When does the finite-range well (1 − r³)²/r first bind in two dimensions, |m| = 1? Pointwise and averaged bounds

Take H = −∇² − g v(r) (ħ = 1, mass ½) in the continuum in two dimensions, with v(r) = (1 − r³)²/r for r < 1 and v = 0 beyond. Bound states with |m| = 1 appear at g = g₁, g₂, …. Write the radial function at zero energy as r f, and bound g₁ by iterating from f₀ = 1 − 2r/3. Compare the start 1 − r⁴/3, and the case of |m| = 2.

Bounds are rounded outwards (lower ones down, upper ones up), and Temple's parameter ρ is rounded down. Errors and gaps come from the printed numbers.

Let h = Gf be the bounded solution of −h″ − 3h′/r = v f on r ≤ 1 with h′(1) = −2h(1), which joins on to the radial function 1/r outside. G has a positive kernel and eigenvalues 1/gⱼ, so g₁ lies between the extremes of f/Gf for any positive f (Collatz–Wielandt). Put fₙ₊₁ = Gfₙ.

v f₀ = 1/r − 2/3 − 2r² + 4r³/3 + r⁵ − 2r⁶/3
f₁ = 69/280 − r/3 + r²/12 + r⁴/12 − 4r⁵/105 − r⁷/63 + r⁸/120
f₀/f₁ has its minimum 1/(69/280) = 280/69 ≈ 4.0580 at r = 0, and has its maximum (1/3)/(43/1260) = 420/43 ≈ 9.7674 at r = 1. Indeed f₀ − (280/69)f₁ = r(426 − 210r − 210r³ + 96r⁴ + 40r⁶ − 21r⁷)/621 ≥ 0.
v f₁ = 69/(280r) − 1/3 + r/12 − 69r²/140 + 3r³/4 − 43r⁴/210 + 69r⁵/280 − 65r⁶/126 + 47r⁷/280 + 29r⁹/252 − 23r¹⁰/420 − r¹²/63 + r¹³/120
f₂ = 184123/3880800 − 23r/280 + r²/24 − r³/180 + 23r⁴/1120 − 3r⁵/140 + 43r⁶/10080 − 23r⁷/5880 + 13r⁸/2016 − 47r⁹/27720 − 29r¹¹/36036 + 23r¹²/70560 + r¹⁴/14112 − r¹⁵/30600
f₁/f₂ has its minimum (69/280)/(184123/3880800) = 956340/184123 ≈ 5.1940 at r = 0, and has its maximum (43/1260)/(148277/28588560) = 2926924/444831 ≈ 6.5799 at r = 1. Then f₃ and f₄ are found in the same way, but not written out.

G is symmetric, so aᵢ₊ⱼ = ∫₀¹ r³ v fᵢ fⱼ dr depends only on i + j, and each aₖ/aₖ₊₁ is a Rayleigh quotient above g₁.
a₀ = 1/3 − 1/3 + 4/45 − 1/3 + 8/21 − 1/9 + 1/9 − 2/15 + 4/99 = 151/3465 ≈ 0.04357864
a₁ ≈ 0.0068720358, a₀/a₁ ≈ 6.341446
a₂ ≈ 0.0011238380, a₁/a₂ ≈ 6.114792
a₃ ≈ 0.00018557825, a₂/a₃ ≈ 6.055871
a₄ ≈ 0.000030732116, a₃/a₄ ≈ 6.038577

Temple's inequality needs a number ρ ≤ g₂. Here Tr G = ∫₀¹ r v dr/2 = 9/28 ≈ 0.32143, so g₁ ≤ a₁/a₂ ≤ 6.115 gives g₂ ≥ 1/(9/28 − 1/6.115) ≥ 6.33. Likewise Tr G² = 97/3080 ≈ 0.031494 gives g₂ ≥ 14.5. With ρ = 14.5, g₁ ≥ (ρaₖ₊₁ − aₖ)/(ρaₖ₊₂ − aₖ₊₁) if the numerator is positive, and k = 0 gives about 0.0560659/0.00942362. The row for fₙ gives the extremes of fₙ₋₁/fₙ, and then Temple's lower and Rayleigh's upper bound from the unrounded moments up to a₂ₙ, each pair with its relative gap.

iterate | least ratio | greatest | gap/g₁ | Temple | Rayleigh | gap/g₁
f₁ | 4.05 | 9.77 | 95% | 5.949 | 6.115 | 2.8%
f₂ | 5.19 | 6.58 | 23% | 6.0262 | 6.0386 | 0.21%
f₃ | 5.71 | 6.18 | 7.8% | 6.03038 | 6.03158 | 0.020%
f₄ | 5.91 | 6.072 | 2.7% | 6.030752 | 6.030874 | 0.0020%

A validated node count gives 6.0307935 < g₁ < 6.0307936, and g₂ ≈ 18.81. Measured from the middle of that interval, the last step divided the least ratio's error by 2.7 and Rayleigh's by 9.8. Knowing g₂ ≥ 18.8 would raise Temple's bound at f₂ to 6.03039, and cut its error from 0.076% to 0.0067%.

Starting instead from f₀ = 1 − r⁴/3:
v f₀ = 1/r − 2r² − r³/3 + r⁵ + 2r⁶/3 − r⁹/3
f₁ = 969/3080 − r/3 + r⁴/12 + r⁵/105 − r⁷/63 − r⁸/120 + r¹¹/429
f₀/f₁ has its minimum 1/(969/3080) = 3080/969 ≈ 3.1785 at r = 0, and has its maximum (2/3)/(214/4095) = 1365/107 ≈ 12.757 at r = 1. Indeed f₀ − (3080/969)f₁ = r(120120 − 67821r³ − 3432r⁴ + 5720r⁶ + 3003r⁷ − 840r¹⁰)/113373 ≥ 0.
v f₁ = 969/(3080r) − 1/3 − 969r²/1540 + 3r³/4 + r⁴/105 + 969r⁵/3080 − 65r⁶/126 − 23r⁷/840 + 29r⁹/252 + 571r¹⁰/20020 − r¹²/63 − 223r¹³/17160 + r¹⁶/429
f₂ = 9884113/151351200 − 323r/3080 + r²/24 + 323r⁴/12320 − 3r⁵/140 − r⁶/5040 − 323r⁷/64680 + 13r⁸/2016 + 23r⁹/83160 − 29r¹¹/36036 − 571r¹²/3363360 + r¹⁴/14112 + 223r¹⁵/4375800 − r¹⁸/154440
f₁/f₂ has its minimum (969/3080)/(9884113/151351200) = 47616660/9884113 ≈ 4.8175 at r = 0, and has its maximum (214/4095)/(432539/57177120) = 8964032/1297617 ≈ 6.9081 at r = 1.
a₀ = 1/3 − 1/3 − 2/21 + 1/9 + 2/15 + 1/99 − 2/39 − 1/63 + 1/153 = 10796/109395 ≈ 0.09868824
a₁ ≈ 0.0144974781, a₀/a₁ ≈ 6.807269
a₂ ≈ 0.00232725347, a₁/a₂ ≈ 6.229437
So a₁/a₂ gives g₁ ≤ 6.23, an error of 3.3% instead of 1.4%, and f₁/f₂ lies between 4.81 and 6.91, a gap of 35% instead of 23%.

For |m| = 2, the radial function is r²f, −h″ − 5h′/r = v f with h′(1) = −4h(1), and aᵢ₊ⱼ = ∫₀¹ r⁵ v fᵢ fⱼ dr. From f₀ = 1 − 4r/5:
v f₀ = 1/r − 4/5 − 2r² + 8r³/5 + r⁵ − 4r⁶/5
f₁ = 81/700 − r/5 + r²/15 + r⁴/16 − 8r⁵/225 − r⁷/77 + r⁸/120
f₀/f₁ has its minimum 1/(81/700) = 700/81 ≈ 8.6420 at r = 0, and has its maximum (1/5)/(37/7920) = 1584/37 ≈ 42.811 at r = 1.
v f₁ = 81/(700r) − 1/5 + r/15 − 81r²/350 + 37r³/80 − 38r⁴/225 + 81r⁵/700 − 1041r⁶/3080 + 263r⁷/1800 + 109r⁹/1232 − 47r¹⁰/900 − r¹²/77 + r¹³/120
f₂ = 5880887/614718720 − 81r/3500 + r²/60 − r³/315 + 81r⁴/11200 − 37r⁵/3600 + 19r⁶/6750 − 81r⁷/53900 + 347r⁸/98560 − 263r⁹/210600 − 109r¹¹/203280 + 47r¹²/172800 + r¹⁴/19404 − r¹⁵/34200
f₁/f₂ has its minimum (81/700)/(5880887/614718720) ≈ 12.095 at r = 0, and has its maximum (37/7920)/(1163209/5477472000) = 25589200/1163209 ≈ 21.999 at r = 1.
a₀ = 1/5 − 4/15 + 16/175 − 1/4 + 16/45 − 16/125 + 1/11 − 2/15 + 16/325 = 41099/4504500 ≈ 0.009123987
a₁ ≈ 0.0004486232, a₀/a₁ = 106199816/5221807 ≈ 20.33775
a₂ ≈ 0.00002426839, a₁/a₂ ≈ 18.48591
a₃ ≈ 1.358828×10⁻⁶, a₂/a₃ ≈ 17.85980
a₄ ≈ 7.715989×10⁻⁸, a₃/a₄ ≈ 17.61055
Tr G² = 12231/2710400 ≈ 0.0045126 and g₁ ≤ a₁/a₂ ≤ 18.49 allow ρ = 25. Temple's quotient at f₂ is about (9.70231×10⁻⁶)/(5.70169×10⁻⁷), so the moments give 17.01 ≤ g₁ ≤ 17.62, while f₁/f₂ lies between 12.0 and 22.0. These gaps are 3.5% and 57% of the node count's g₁ ≈ 17.42.